Free energy of the Ising antiferromagnet on the medial martini lattice with two types of bond

The infinite medial martini lattice has sites A to F in each cell (x,y). With a bare letter meaning cell 0, the bonds of type 1 are the translates of A–B, A–C, B–C, B–D, B–E, C–D, C–F, D–E and D–F; those of type 2 are the translates of A–E(1,−1), A–F(0,−1) and E–F(−1,0). Each site has a spin + or −, and δᵢⱼ is 1 for equal spins and 0 otherwise. The Boltzmann weight has a factor (2/3)^δᵢⱼ for each bond of type 1 and (1/4)^δᵢⱼ for each bond of type 2. Up to a shift of the energy's zero, that is H = −ΣJσᵢσⱼ with βJ₁ = −0.203 and βJ₂ = −0.693. Z sums these weights on a box of N sites with free boundaries. Bound p = lim (ln Z)/N, which is −βf per site.

Bounds are rounded outwards (lower ones down, upper ones up). Gaps and percentages come from the printed numbers.

The best product state found is uniform. By Gibbs–Bogoliubov, p is at least any state's entropy plus its mean log weight, here ln 2 + (3/4) ln(2/3) + (1/4) ln(1/4), so p ≥ 0.0424.

Order the sites by y, then x, then letter, and write the weight as a product of one factor W per site, which depends on that site and on a few earlier ones, its shield. Summing over the last site turns its W into a number R(shield), and so on backwards, so each site multiplies Z by between min R and max R. Moving a positive factor from some sites in one W to their translates in another leaves p unchanged, and can make R more even. Each site is numbered 0, and its shield 1, 2, … is the first k of its list, but always includes those before the semicolon, with which it interacts.
A: E(1,−1), F(0,−1); F(−1,0), E(2,−1), F(1,−1), E(3,−1), F(2,−1), E(−1,0), F(−2,0), E(4,−1)
B: A; F(−1,0), E(2,−1), F(1,−1), E(−1,0), F(−2,0), E(3,−1), F(2,−1), E(−2,0), F(−3,0)
C: B, A; F(−1,0), E(2,−1), F(1,−1), E(3,−1), F(2,−1), E(−1,0), F(−2,0), E(4,−1)
D: C, B; F(−1,0), E(2,−1), F(1,−1), E(3,−1), F(2,−1), E(−1,0), F(−2,0), E(4,−1)
E: D, B, F(−1,0); E(−1,0), F(−2,0), C, E(−2,0), F(−3,0), E(2,−1), F(1,−1)
F: D, C; E(2,−1), F(1,−1), E(3,−1), F(2,−1), E, F(−1,0), E(4,−1), F(3,−1)
Shield states are listed up to reversing all spins.

With nothing moved, only the sites that interact with site 0 matter.
A: W = (1/4)^(δ₀₁ + δ₀₂), so R(++) = 1/16 + 1 = 17/16, R(+−) = 2×1/4 = 1/2.
B: W = (2/3)^δ₀₁, and R = 2/3 + 1 = 5/3 always.
C: W = (2/3)^(δ₀₁ + δ₀₂), so R(++) = 4/9 + 1 = 13/9, R(+−) = 2×2/3 = 4/3.
D: W = (2/3)^(δ₀₁ + δ₀₂), so R(++) = 4/9 + 1 = 13/9, R(+−) = 2×2/3 = 4/3.
E: W = (2/3)^(δ₀₁ + δ₀₂) · (1/4)^δ₀₃, so R(+++) = 1/9 + 1 = 10/9, R(++−) = 4/9 + 1/4 = 25/36, R(+−+) = R(+−−) = 1/6 + 2/3 = 5/6.
F: W = (2/3)^(δ₀₁ + δ₀₂), so R(++) = 4/9 + 1 = 13/9, R(+−) = 2×2/3 = 4/3.
Hence 1/2 × 5/3 × 4/3 × 4/3 × 25/36 × 4/3 ≤ e^(6p) ≤ 17/16 × 5/3 × 13/9 × 13/9 × 10/9 × 13/9, and 0.052 ≤ p ≤ 0.297.

At k = 1, move factors from 1,2 of A to 0,3 of E; 1,2 of C to 0,1 of B; 1,2 of D to 0,1 of C and 1,2 of F to 0,1 of D.
A: W = (1/4)^(δ₀₁ + δ₀₂) · (7/15)^δ₁₂, so R(++) = 7/240 + 7/15 = 119/240, R(+−) = 2×1/4 = 1/2.
B: W = (2/3)^δ₀₁ · (15/14)^δ₀₁, and R = 5/7 + 1 = 12/7 always.
C: W = (2/3)^(δ₀₁ + δ₀₂) · (14/15)^(−δ₀₁ + δ₁₂), so R(++) = 4/9 + 14/15 = 62/45, R(+−) = 5/7 + 2/3 = 29/21.
D: W = (2/3)^(δ₀₁ + δ₀₂) · (14/15)^δ₁₂ · (13/12)^δ₀₁, so R(++) = 182/405 + 14/15 = 112/81, R(+−) = 13/18 + 2/3 = 25/18.
E: W = (2/3)^(δ₀₁ + δ₀₂) · (1/4)^δ₀₃ · (15/7)^δ₀₃, so R(+++) = 5/21 + 1 = 26/21, R(++−) = 4/9 + 15/28 = 247/252, R(+−+) = R(+−−) = 5/14 + 2/3 = 43/42.
F: W = (2/3)^(δ₀₁ + δ₀₂) · (12/13)^δ₁₂, and R = 16/39 + 12/13 = 4/3 always.
Hence 119/240 × 12/7 × 62/45 × 112/81 × 247/252 × 4/3 ≤ e^(6p) ≤ 1/2 × 12/7 × 29/21 × 25/18 × 26/21 × 4/3, and 0.124 ≤ p ≤ 0.167.

At k = 2, move factors from 1,2 of A to 0,3 of E; 1,2 of C to 0,1 of B; 1,2 of D to 0,1 of C; 2,3 of E to 0,2 of B; 1,2 of E to 0,2 of D and 1,2 of F to 0,1 of D.
A: W = (1/4)^(δ₀₁ + δ₀₂) · (7/15)^δ₁₂, so R(++) = 7/240 + 7/15 = 119/240, R(+−) = 2×1/4 = 1/2.
B: W = (2/3)^δ₀₁ · (15/14)^δ₀₁ · (9/8)^δ₀₂, so R(++) = 45/56 + 1 = 101/56, R(+−) = 5/7 + 9/8 = 103/56.
C: W = (2/3)^(δ₀₁ + δ₀₂) · (14/15)^δ₁₂ · (19/18)^δ₀₁, so R(++) = 0.438 + 0.933 = 1.371, R(+−) = 0.7037 + 0.6667 ≈ 1.370.
D: W = (2/3)^(δ₀₁ + δ₀₂) · (18/19)^δ₁₂ · (14/13)^δ₀₂ · (13/12)^δ₀₁, so R(++) = 28/57 + 18/19 = 82/57, R(+−) = 13/18 + 28/39 = 337/234.
E: W = (2/3)^(δ₀₁ + δ₀₂) · (1/4)^δ₀₃ · (15/7)^δ₀₃ · (8/9)^δ₂₃ · (13/14)^δ₁₂, so R(+++) = 0.197 + 0.825 = 1.022, R(++−) = 0.4127 + 0.4974 = 0.9101, R(+−+) = 0.357 + 0.667 = 1.024, R(+−−) = 0.5926 + 0.3175 = 0.9101.
F: W = (2/3)^(δ₀₁ + δ₀₂) · (12/13)^δ₁₂, and R = 16/39 + 12/13 = 4/3 always.
Hence, rounding outwards, 119/240 × 101/56 × 1.370 × 82/57 × 0.9100 × 4/3 ≤ e^(6p) ≤ 1/2 × 103/56 × 1.372 × 337/234 × 1.024 × 4/3, and 0.126 ≤ p ≤ 0.152.

Next, arbitrary moved factors are optimized for each side separately, the lower one by a local search. The upper bound is then the Markov entropy decomposition, which replaces the entropy per site by that of a site given its shield. Gaps are relative to Δ = p − 0.0425, the gain over uniformly random states, which is 0.0969 at the midpoint of the best bounds.
k | shield states | p ≥ | p ≤ | gap/Δ | time
1 | 13 | 0.130 | 0.148 | 19% | 0.1 s
2 | 14 | 0.130 | 0.148 | 19% | 0.1 s
3 | 24 | 0.13904 | 0.13973 | 0.71% | 0.1 s
4 | 48 | 0.13930 | 0.13948 | 0.19% | 0.1 s
6 | 192 | 0.1393849 | 0.1393921 | 0.0074% | 0.2 s
8 | 768 | 0.1393876 | 0.1393892 | 0.0017% | 0.7 s
10 | 3,072 | 0.139388373 | 0.139388421 | 5.0×10⁻⁵% | 7 s

The Bethe approximation, 0.1847, lies 47% of Δ above the best upper bound. At k = 6, the upper bound is 0.297 with nothing moved, no better with one-site factors, 0.1393924 with pairs, no better with triples and 0.1393921 with four-site factors, as with all factors.

The local distribution that attains the k = 10 upper bound has, uncertified, ⟨δᵢⱼ⟩ = 0.422 on type 1 and ⟨δᵢⱼ⟩ = 0.347 on type 2, against 0.500 and 0.500 in the product state. With the weight (1/4)^(δᵢⱼ) changed to w^(δᵢⱼ), w = 125/501 gives p ≤ 0.139041855 and w = 501/2000 gives p ≤ 0.139735040. As p is convex in ln w, with slope (1/2)⟨δᵢⱼ⟩ on type 2, chords to p ≥ 0.139388373 prove 0.34686 ≤ ⟨δᵢⱼ⟩ ≤ 0.34702, averaged over bonds of type 2.